The vorticity at which a superconducting disc nucleates in a non-uniform field

The linearized Ginzburg–Landau operator H = (−i∇ − A)² acts on the continuum disc r < 1, with ∂ψ/∂r = 0 at r = 1. The field is B = 14 − 16r², so A_φ = 7r − 4r³. Which angular factor e^(imφ) has the lowest level E, and what is E?

Bounds are rounded outwards (lower ones down, upper ones up). Gaps come from the printed numbers.

The enclosed flux is Φ = 7r² − 4r⁴ quanta, and sector m has the potential (m − Φ)²/r². Since 0 ≤ Φ ≤ 3.0625, any m < 0 or m > 4 has a higher potential everywhere than the nearer of those two, and can't be lowest. Put x = r² and write the radial function as r^|m| f(x). For f > 0 obeying the boundary conditions, a sector's lowest level lies within the range of Hf/f (Barta). When its numerator and denominator are expanded in x^j(1 − x)^(n − j), with n the larger degree, Hf/f is a weighted mean of the ratios of their coefficients. Numerical solutions suggest separating the sectors at 3.3.

m = 2: Hf = −4x f″ − 12f′ − (28 − 65x + 56x² − 16x³)f, with f′(1) = −f(1).
  f = 20 − 51x + 87x² − 106x³ + 92x⁴ − 54x⁵ + 19x⁶ − 3x⁷, f′ = −51 + 174x − 318x² + 368x³ − 270x⁴ + 114x⁵ − 21x⁶,
  Hf/f = (52 − 56x − 511x² + 2967x³ − 7594x⁴ + 11172x⁵ − 10134x⁶ + 5815x⁷ − 2123x⁸ + 472x⁹ − 48x¹⁰)/(20 − 51x + 87x² − 106x³ + 92x⁴ − 54x⁵ + 19x⁶ − 3x⁷).
The ratios are 52/20 ≈ 2.60, 464/149 ≈ 3.11, 1325/528 ≈ 2.51, 3103/1154 ≈ 2.69, 5083/1702 ≈ 2.99, 5347/1758 ≈ 3.04, 3755/1283 ≈ 2.93, 1884/651 ≈ 2.89, 651/219 ≈ 2.97, 128/44 ≈ 2.91, 12/4 ≈ 3.00, all below 3.3.

m = 0: Hf = −4x f″ − 4f′ + (49x − 56x² + 16x³)f, with f′(1) = 0.
  f = 3 − 3x + 3x² − x³, f′ = −3 + 6x − 3x²,
  Hf/f = (12 + 99x − 279x² + 363x³ − 265x⁴ + 104x⁵ − 16x⁶)/(3 − 3x + 3x² − x³).
The ratios are 12/3 ≈ 4.00, 171/15 ≈ 11.40, 396/33 ≈ 12.00, 477/41 ≈ 11.63, 320/30 ≈ 10.67, 114/12 ≈ 9.50, 18/2 ≈ 9.00, all above 3.3.

m = 1: Hf = −4x f″ − 8f′ − (14 − 57x + 56x² − 16x³)f, with f′(1) = −½f(1).
  f = 6 − 13x + 20x² − 18x³ + 9x⁴ − 2x⁵, f′ = −13 + 40x − 54x² + 36x³ − 10x⁴,
  Hf/f = (20 + 44x − 493x² + 1496x³ − 2240x⁴ + 1869x⁵ − 906x⁶ + 256x⁷ − 32x⁸)/(6 − 13x + 20x² − 18x³ + 9x⁴ − 2x⁵).
The ratios are 20/6 ≈ 3.33, 204/35 ≈ 5.83, 375/97 ≈ 3.87, 582/165 ≈ 3.53, 785/184 ≈ 4.27, 669/135 ≈ 4.96, 310/63 ≈ 4.92, 81/17 ≈ 4.76, 14/2 ≈ 7.00, all above 3.3.

m = 3: Hf = −4x f″ − 16f′ − (42 − 73x + 56x² − 16x³)f, with f′(1) = −(3/2)f(1).
  f = 62 − 177x + 314x² − 413x³ + 415x⁴ − 310x⁵ + 160x⁶ − 50x⁷ + 7x⁸, f′ = −177 + 628x − 1239x² + 1660x³ − 1550x⁴ + 960x⁵ − 350x⁶ + 56x⁷,
  Hf/f = (228 − 600x + 155x² + 4692x³ − 18395x⁴ + 36907x⁵ − 45198x⁶ + 35316x⁷ − 17864x⁸ + 5871x⁹ − 1192x¹⁰ + 112x¹¹)/(62 − 177x + 314x² − 413x³ + 415x⁴ − 310x⁵ + 160x⁶ − 50x⁷ + 7x⁸).
The ratios are 228/62 ≈ 3.68, 1908/505 ≈ 3.78, 6695/1954 ≈ 3.43, 16707/4678 ≈ 3.57, 27961/7635 ≈ 3.66, 31874/8881 ≈ 3.59, 26367/7491 ≈ 3.52, 16316/4569 ≈ 3.57, 7127/1970 ≈ 3.62, 2001/571 ≈ 3.50, 348/100 ≈ 3.48, 32/8 ≈ 4.00, all above 3.3.

m = 4: Hf = −4x f″ − 20f′ − (56 − 81x + 56x² − 16x³)f, with f′(1) = −2f(1).
  f = 11 − 33x + 55x² − 60x³ + 42x⁴ − 17x⁵ + 3x⁶, f′ = −33 + 110x − 180x² + 168x³ − 85x⁴ + 18x⁵,
  Hf/f = (44 + 99x − 1329x² + 4463x³ − 7760x⁴ + 7874x⁵ − 4857x⁶ + 1867x⁷ − 440x⁸ + 48x⁹)/(11 − 33x + 55x² − 60x³ + 42x⁴ − 17x⁵ + 3x⁶).
The ratios are 44/11 ≈ 4.00, 495/66 ≈ 7.50, 1047/187 ≈ 5.60, 1628/325 ≈ 5.01, 2197/375 ≈ 5.86, 1978/294 ≈ 6.73, 1024/156 ≈ 6.56, 332/54 ≈ 6.15, 82/11 ≈ 7.45, 9/1 ≈ 9.00, all above 3.3.

So the ground state has m = 2. Polynomials fitted to flatten Hf/f about the numerical energies, checked exactly, for it and for m = 3, which lies about 0.710 higher:
degree | E ≥ | E ≤ | m = 3 level ≥ | ≤ | E's gap/splitting | seconds
3 | −4 | 7 | −7 | 9 | 15 | 0.01
4 | 1.1 | 4.2 | 0.8 | 5.7 | 4.4 | 0.01
6 | 2.81 | 2.99 | 3.47 | 3.75 | 0.25 | 0.02
8 | 2.9007 | 2.9071 | 3.6092 | 3.6190 | 0.0090 | 0.02
11 | 2.903935 | 2.903960 | 3.614112 | 3.614149 | 3.5e-5 | 0.03
15 | 2.9039474833 | 2.9039474898 | 3.6141304506 | 3.6141304603 | 9.2e-9 | 0.05

The candidate sectors' lowest levels are about 9.074 (m = 0), 4.761 (m = 1), 2.904 (m = 2), 3.614 (m = 3) and 6.817 (m = 4).

The lowest sector as B is scaled:
factor | m | lower | upper
0.3 | 0 | 0.8801 | 0.8802
0.55 | 1 | 1.6193 | 1.6194
0.85 | 2 | 2.5177 | 2.5178
1 | 2 | 2.9039 | 2.9040
1.1 | 3 | 3.3890 | 3.3891